A sum of squares for two coupled anharmonic coordinates

(a) A particle in two dimensions has H = −∇² + V with V = 9x⁴ + x²y²/2 − 4xy + 4y² (ħ²/2m = 1). E₀ is its lowest energy. Enclose E₀ between a sum of squares and a Gaussian.
(b) As in (a), with V = 9x⁴ + 4x²y² − 4xy + 4y².
(c) As in (a), with V = 9x⁴ + 9x²y² − 4xy + 4y².

Bounds are rounded outwards (lower ones down, upper ones up). Gaps and percentages come from the rounded numbers as printed.

(a) For any real vector field W, H = ΣAᵢ†Aᵢ + U with Aᵢ = ∂ᵢ + Wᵢ and U = V + div W − |W|². So E₀ ≥ min U.

W = (3x/2, 3y/2) has div W = 3 and |W|² = 9x²/4 + 9y²/4, so
  U = 9x⁴ + x²y²/2 − 9x²/4 − 4xy + 7y²/4 + 3
    = 9(x² − 19/72)² + x²y²/2 + (5/2)(x − 4y/5)² + 3y²/20 + 1367/576
and E₀ ≥ 1367/576 > 2.37.

W = (2x − y/2, 15y/8 − x/2) has div W = 31/8 and |W|² = 17x²/4 − 31xy/8 + 241y²/64, so
  U = 9x⁴ + x²y²/2 − 17x²/4 − xy/8 + 15y²/64 + 31/8
    = 9(x² − 1/4)² + (1/2)(xy − 1/8)² + x²/4 + 15y²/64 + 423/128
and E₀ ≥ 423/128 > 3.30.

Upper bound. Let ψ² be Gaussian with covariance C = [[α, κ], [κ, β]] and mean 0, so that its kinetic energy is tr C⁻¹/4. Here ⟨V⟩ = 27α² + αβ/2 + κ² − 4κ + 4β. With α = 1/6, β = 1/4 and κ = 1/30, E₀ ≤ (225/146 + 75/73) + (3/4 + 79/3600 − 2/15 + 1) < 4.21.

So 3.30 ≤ E₀ ≤ 4.21, a gap of 22% of the zero-point energy (4.18). Numerically (uncertified) E₀ ≈ 4.156. On the same scale the lower bounds 2.37 and 3.30 miss it by 43% and 20%, and the upper by 1.3%.

(b) W = (5x/3, 5y/3) has div W = 10/3 and |W|² = 25x²/9 + 25y²/9, so
  U = 9x⁴ + 4x²y² − 25x²/9 − 4xy + 11y²/9 + 10/3
    = 9(x² − 17/81)² + 4(xy − 1/4)² + (x − y)² + 2y²/9 + 7835/2916
and E₀ ≥ 7835/2916 > 2.68.

W = (2x − y/2, 15y/8 − x/2) has div W = 31/8 and |W|² = 17x²/4 − 31xy/8 + 241y²/64, so
  U = 9x⁴ + 4x²y² − 17x²/4 − xy/8 + 15y²/64 + 31/8
    = 9(x² − 1/4)² + 4(xy − 1/64)² + x²/4 + 15y²/64 + 3391/1024
and E₀ ≥ 3391/1024 > 3.31.

Upper bound. Here ⟨V⟩ = 27α² + 4αβ + 8κ² − 4κ + 4β. With α = 1/6, β = 1/4 and κ = 1/40, E₀ ≤ (300/197 + 200/197) + (3/4 + 103/600 − 1/10 + 1) < 4.36.

So 3.31 ≤ E₀ ≤ 4.36, a gap of 24% of the zero-point energy (4.33). Numerically (uncertified) E₀ ≈ 4.309. On the same scale the lower bounds 2.68 and 3.31 miss it by 38% and 23%, and the upper by 1.2%.

(c) W = (2x, 2y) has div W = 4 and |W|² = 4x² + 4y², so
  U = 9x⁴ + 9x²y² − 4x² − 4xy + 4
    = 9(x² − 2/9)² + 9(xy − 2/9)² + 28/9
and E₀ ≥ 28/9 > 3.11.

Upper bound. Here ⟨V⟩ = 27α² + 9αβ + 18κ² − 4κ + 4β. With α = 1/6, β = 1/4 and κ = 1/40, E₀ ≤ (300/197 + 200/197) + (3/4 + 309/800 − 1/10 + 1) < 4.58.

So 3.11 ≤ E₀ ≤ 4.58, a gap of 33% of the zero-point energy (4.52). Numerically (uncertified) E₀ ≈ 4.494. On the same scale the lower bound misses it by 31%, and the upper by 1.9%.